Weighted Anderson clusters for the spin-½ Heisenberg four-leg ladder

Each cell n ∈ ℤ has spins aₙ, bₙ, cₙ and dₙ of length ½ (ħ = 1), and

H = Σₙ [aₙ·aₙ₊₁ + bₙ·bₙ₊₁ + cₙ·cₙ₊₁ + dₙ·dₙ₊₁ − 2 (aₙ·bₙ + bₙ·cₙ + cₙ·dₙ)].

Bound the ground-state energy per cell, e, by sharing each coupling among its copies in a finite cluster, equally and then optimally.

Gaps and percentage ranges come from the printed, rounded bounds, and the ranges are rounded outwards (lower ends down, upper ends up).

If the translates of K add up to H, then e is at least K's lowest level. All bounds are verified and rounded outwards. On the consecutive sites a₁, b₁, c₁, d₁, a₂, b₂, c₂, d₂ (written a₁…d₂), equal shares give

K = a₁·a₂ + b₁·b₂ + c₁·c₂ + d₁·d₂ − a₁·b₁ − a₂·b₂ − b₁·c₁ − b₂·c₂ − c₁·d₁ − c₂·d₂.

The sectors of K begin at −3.6894 for total spin 0 (14 multiplets), −3.136 for 1 (28), −2.394 for 2 (20), −1.5 for 3 (7) and −0.5 for 4 (1). So e ≥ −3.690.

On d₁…a₄, equal shares give

K = (1/2) (a₂·a₃ + a₃·a₄ + d₁·d₂ + d₂·d₃) + b₂·b₃ + c₂·c₃ − a₂·b₂ − a₃·b₃ − b₂·c₂ − b₃·c₃ − c₂·d₂ − c₃·d₃.

The lowest sectors of K begin at −3.3135 for total spin 0 (42 multiplets), −3.233 for 1 (90), −2.754 for 2 (75) and −2.126 for 3 (35). So e ≥ −3.314.

The lowest multiplet has ⟨a₂·a₃⟩ = −0.45 and ⟨a₃·a₄⟩ = −0.50; ⟨d₁·d₂⟩ = −0.50 and ⟨d₂·d₃⟩ = −0.45; ⟨a₂·b₂⟩ = 0.219 and ⟨a₃·b₃⟩ = 0.199; ⟨c₂·d₂⟩ = 0.199 and ⟨c₃·d₃⟩ = 0.219. To first order, moving part of a positive coupling to a copy with a higher mean, or of a negative coupling to a copy with a lower mean, raises the level. Optimizing and rounding gives

K = 0.5 a₂·a₃ + 0.5 a₃·a₄ + b₂·b₃ + c₂·c₃ + 0.5 d₁·d₂ + 0.5 d₂·d₃ − 2 a₃·b₃ − b₂·c₂ − b₃·c₃ − 2 c₂·d₂.

The lowest sectors of K begin at −3.296 for total spin 0, −3.252 for 1, −2.788 for 2 and −2.176 for 3. So e ≥ −3.296.

Matrix-product states of bond dimension χ give e ≤ −2.567 (χ = 2), −2.734 (χ = 4), −2.844 (χ = 8), −2.877 (χ = 16), −2.888 (χ = 32) and −2.891 (χ = 48). For 10 of the 24 clusters tried, picked by their results, the table has the lower bound with equal shares, that level's total spin, and the bound with optimized shares. A gap is the distance to −2.891 as a fraction of |e| ≈ 2.891.

cluster | spins | states | equal shares | total spin | gap | optimized | gap | time
a₁…d₂ | 8 | 256 | −3.690 | 0 | 28% | −3.690 | 28% | 0.01 s
a₁…a₃ | 9 | 512 | −3.473 | ½ | 20% | −3.468 | 20% | 0.04 s
d₁…a₄ | 10 | 1024 | −3.314 | 0 | 15% | −3.296 | 14% | 0.07 s
c₁…a₄ | 11 | 2048 | −3.196 | ½ | 11% | −3.155 | 9.1% | 0.2 s
a₁…d₃ | 12 | 4096 | −3.069 | 2 | 6.2% | −2.996 | 3.6% | 0.4 s
b₁…a₄ | 12 | 4096 | −3.104 | 1 | 7.4% | −3.062 | 5.9% | 0.2 s
c₁…b₄ | 12 | 4096 | −3.129 | 0 | 8.2% | −3.082 | 6.6% | 0.4 s
d₁…c₄ | 12 | 4096 | −3.104 | 1 | 7.4% | −3.062 | 5.9% | 0.3 s
a₁…a₄ | 13 | 8192 | −3.070 | 3/2 | 6.2% | −2.993 | 3.5% | 0.6 s
d₁…a₅ | 14 | 16384 | −3.074 | 1 | 6.3% | −2.989 | 3.4% | 2 s

So −2.989 ≤ e ≤ −2.891. The lower bound comes from the row d₁…a₅, by a separate certificate that is not printed. On c₁…a₄ optimizing gains 0.041. With the rest kept equal, reweighting aₙ·aₙ₊₁, cₙ·cₙ₊₁ and dₙ·dₙ₊₁ alone recovers 4% of the unrounded gain; aₙ·bₙ, bₙ·cₙ and cₙ·dₙ alone, over 99.9% (separate gains need not add up).

On d₁…a₅, the rounded shares below, listed from left to right, prove e ≥ −2.990. This cluster's −2.989 in the table above uses the shares before rounding. At the optimum, some state of the lowest level gives all copies of a term one mean. The means are uncertified.

term | copies' means at equal shares | new shares | common mean at the optimum | trial state
aₙ·aₙ₊₁ | −0.49, −0.32, −0.56 | 0.43, 0.5, 0.07 | −0.426 | −0.392
bₙ·bₙ₊₁ | −0.43, −0.42 | 0.5, 0.5 | −0.397 | −0.363
cₙ·cₙ₊₁ | −0.42, −0.43 | 0.5, 0.5 | −0.397 | −0.363
dₙ·dₙ₊₁ | −0.56, −0.32, −0.49 | 0.07, 0.5, 0.43 | −0.426 | −0.392
aₙ·bₙ | 0.23, 0.22, 0.21 | 0.15, −2.14, −0.01 | 0.224 | 0.230
bₙ·cₙ | 0.22, 0.21, 0.22 | 0.15, −2.31, 0.16 | 0.223 | 0.230
cₙ·dₙ | 0.21, 0.22, 0.23 | −0.01, −2.13, 0.14 | 0.224 | 0.230

The classical energy is −2.5, so fluctuations deepen it by 15.6 to 19.6%. Linear spin-wave theory gives −2.8388, above [−2.989, −2.891].

With coupling J on aₙ·bₙ, bₙ·cₙ and cₙ·dₙ, the cluster d₁…a₄ has these rounded best shares. The upper bounds use χ ≤ 16.

J | equal-share bound | shares of aₙ·aₙ₊₁ | dₙ·dₙ₊₁ | aₙ·bₙ | bₙ·cₙ | cₙ·dₙ | e ≥ | e ≤
−0.5 | −2.573 | 0.5, 0.5 | 0.5, 0.5 | −0.1, −0.4 | −0.25, −0.25 | −0.4, −0.1 | −2.571 | −1.920
−1 | −2.761 | 0.5, 0.5 | 0.5, 0.5 | −0.25, −0.75 | −0.5, −0.5 | −0.75, −0.25 | −2.753 | −2.212
−3 | −3.966 | 0.5, 0.5 | 0.5, 0.5 | 0, −3 | −1.5, −1.5 | −3, 0 | −3.944 | −3.584
−4 | −4.658 | 0.5, 0.5 | 0.5, 0.5 | 1/12, −49/12 | −2, −2 | −49/12, 1/12 | −4.635 | −4.307